Three lower bounds compared for a quartic potential on the line

(a) A particle on the line has H = −d²/dx² + V with V = 2x⁴ + |x|³/4 − |x| (ħ²/2m = 1). E₀ is its lowest energy among odd states. Bound E₀ by a solvable potential, by a factorization and by Temple's inequality.
(b) As in (a), with V = 2x⁴ + |x|³ − |x|.

Bounds are rounded outwards (lower ones down, upper ones up), and energy variances are rounded up. Gaps, percentages and ratios of misses come from the rounded numbers as printed.

(a) Writing ψ = xf(|x|) makes f a radial function in 3 dimensions, with ∇²f = f″ + 2f′/x and weight x². Below, x stands for |x|.

The harmonic potential V₀ = 4x² has levels eₙ = 2(4n + 3). Since
  V − V₀ + 14/5 = 2x⁴ + x³/4 − 4x² − x + 14/5 = (x − 1)²(2x² + 17x/4 + 35/16) + (5/16)(x − 7/5)² ≥ 0
min–max gives E₀ ≥ 6 − 14/5 = 16/5.

For real W(x), integrating ‖f′ + Wf‖² by parts gives H = A†A + U, with A = d/dx + W and U = V + div W − W², where div W = W′ + 2W/x (it is enough to treat f that vanish near x = 0). As A†A ≥ 0, E₀ ≥ inf U, and a number lies under U if the difference can be written with no negative term. With W = bx² + ax, U = (2 − b²)x⁴ + (1/4 − 2ab)x³ − a²x² + (4b − 1)x + 3a, and inf U is largest near a = 1.31 and b = 0.665. For W = 7x²/10 + 13x/10,
  div W = 14x/5 + 39/10 and W² = 49x⁴/100 + 91x³/50 + 169x²/100
  U = 151x⁴/100 − 157x³/100 − 169x²/100 + 9x/5 + 39/10
  U − 39/10 = 151x⁴/100 − 157x³/100 − 169x²/100 + 9x/5 = x(x − 1)²(151x/100 + 1) + (9/20)x(x − 4/3)² ≥ 0
so E₀ ≥ 39/10 = 3.9.

Let E₁ be the next level in this sector. The harmonic potential V₀ = 25x²/4 has levels eₙ = (5/2)(4n + 3). Since
  V − V₀ + 17/3 = 2x⁴ + x³/4 − 25x²/4 − x + 17/3 = 2(x² + x/16 − 13/8)² + (31/128)(x − 38/31)² + 2/93 ≥ 0
min–max gives E₁ ≥ 35/2 − 17/3 = 71/6. If E₁ ≥ ρ, then (H − E₀)(H − ρ) ≥ 0, so a state of mean energy η < ρ and variance σ² gives Temple's bounds η − σ²/(ρ − η) ≤ E₀ ≤ η.

For f = (1 + 3x)φ with φ = e^(−3x), (H − 5)f = (6x⁵ + 11x⁴/4 + x³/4 − 3x² − 43x + 22)φ. Averaging over the normalized φ², ⟨xⁿ⁺¹⟩/⟨xⁿ⟩ = (n + 3)/6, so ⟨x⟩ = 1/2, ⟨x²⟩ = 1/3, ⟨x³⟩ = 5/18, ⟨x⁴⟩ = 5/18, ⟨x⁵⟩ = 35/108, ⟨x⁶⟩ = 35/81, ⟨x⁷⟩ = 35/54, ⟨x⁸⟩ = 175/162, ⟨x⁹⟩ = 1925/972 and ⟨x¹⁰⟩ = 1925/486. Then
  ‖f‖² = ⟨9x² + 6x + 1⟩ = 3 + 3 + 1 = 7
  (f, (H − 5)f) = ⟨18x⁶ + 57x⁵/4 + 7x⁴/2 − 35x³/4 − 132x² + 23x + 22⟩ = 70/9 + 665/144 + 35/36 − 175/72 − 44 + 23/2 + 22 = 7/16
  ‖(H − 5)f‖² = ⟨36x¹⁰ + 33x⁹ + 169x⁸/16 − 277x⁷/8 − 8519x⁶/16 + 26x⁵ + 217x⁴/2 + 269x³ + 1717x² − 1892x + 484⟩ = 3850/27 + 21175/324 + 29575/2592 − 9695/432 − 298165/1296 + 455/54 + 1085/36 + 1345/18 + 1717/3 − 946 + 484 = 493699/2592
so η = 5 + (7/16)/7 = 81/16 and σ² = (493699/2592)/7 − (1/16)² < 27.3. Thus E₀ ≥ 81/16 − 27.3/(71/6 − 81/16) = 2061/2000 > 1.03.

So 3.90 ≤ E₀ ≤ 5.07, a gap of 26% of the height above the bottom of the well (4.53). Numerically (uncertified) E₀ ≈ 4.180. On the same scale the lower bounds 3.20, 3.90 and 1.03 miss it by 22%, 6.2% and 70%, and the upper by 20%. Here the factorization comes 0.98/0.28 = 3.5 times closer than the solvable potential.

(b) The harmonic potential V₀ = 4x² has levels eₙ = 2(4n + 3). Since
  V − V₀ + 17/8 = 2x⁴ + x³ − 4x² − x + 17/8 = (x − 7/8)²(2x² + 9x/2 + 43/32) + (x − 67/64)² + 1/4096 ≥ 0
min–max gives E₀ ≥ 6 − 17/8 = 31/8.

With W = bx² + ax, U = (2 − b²)x⁴ + (1 − 2ab)x³ − a²x² + (4b − 1)x + 3a, and inf U is largest near a = 1.49 and b = 0.688. For W = 2x²/3 + 3x/2,
  div W = 8x/3 + 9/2 and W² = 4x⁴/9 + 2x³ + 9x²/4
  U = 14x⁴/9 − x³ − 9x²/4 + 5x/3 + 9/2
  U − 223/50 = 14x⁴/9 − x³ − 9x²/4 + 5x/3 + 1/25 = x(x − 19/20)²(14x/9 + 88/45) + (37/600)(x − 4/5)² + x/2250 + 1/1875 ≥ 0
so E₀ ≥ 223/50 = 4.46.

The harmonic potential V₀ = 25x²/4 has levels eₙ = (5/2)(4n + 3). Since
  V − V₀ + 9/2 = 2x⁴ + x³ − 25x²/4 − x + 9/2 = (x − 9/8)²(2x² + 11x/2 + 32/9) + 11x²/288 + 5x/128 ≥ 0
min–max gives E₁ ≥ 35/2 − 9/2 = 13.

For f = (1 + 3x)φ with φ = e^(−3x), (H − 6)f = (6x⁵ + 5x⁴ + x³ − 3x² − 46x + 21)φ. Averaging over the normalized φ², ⟨xⁿ⁺¹⟩/⟨xⁿ⟩ = (n + 3)/6, so ⟨x⟩ = 1/2, ⟨x²⟩ = 1/3, ⟨x³⟩ = 5/18, ⟨x⁴⟩ = 5/18, ⟨x⁵⟩ = 35/108, ⟨x⁶⟩ = 35/81, ⟨x⁷⟩ = 35/54, ⟨x⁸⟩ = 175/162, ⟨x⁹⟩ = 1925/972 and ⟨x¹⁰⟩ = 1925/486. Then
  ‖f‖² = ⟨9x² + 6x + 1⟩ = 3 + 3 + 1 = 7
  (f, (H − 6)f) = ⟨18x⁶ + 21x⁵ + 8x⁴ − 8x³ − 141x² + 17x + 21⟩ = 70/9 + 245/36 + 20/9 − 20/9 − 47 + 17/2 + 21 = −35/12
  ‖(H − 6)f‖² = ⟨36x¹⁰ + 60x⁹ + 37x⁸ − 26x⁷ − 581x⁶ − 214x⁵ + 127x⁴ + 318x³ + 1990x² − 1932x + 441⟩ = 3850/27 + 9625/81 + 6475/162 − 455/27 − 20335/81 − 3745/54 + 635/18 + 265/3 + 1990/3 − 966 + 441 = 36625/162
so η = 6 + (−35/12)/7 = 67/12 and σ² = (36625/162)/7 − (5/12)² < 32.2. Thus E₀ ≥ 67/12 − 32.2/(13 − 67/12) = 6631/5340 > 1.24.

So 4.46 ≤ E₀ ≤ 5.59, a gap of 23% of the height above the bottom of the well (4.99). Numerically (uncertified) E₀ ≈ 4.703. On the same scale the lower bounds 3.87, 4.46 and 1.24 miss it by 17%, 4.9% and 69%, and the upper by 18%. Here the factorization comes 0.833/0.243 ≈ 3.4 times closer than the solvable potential.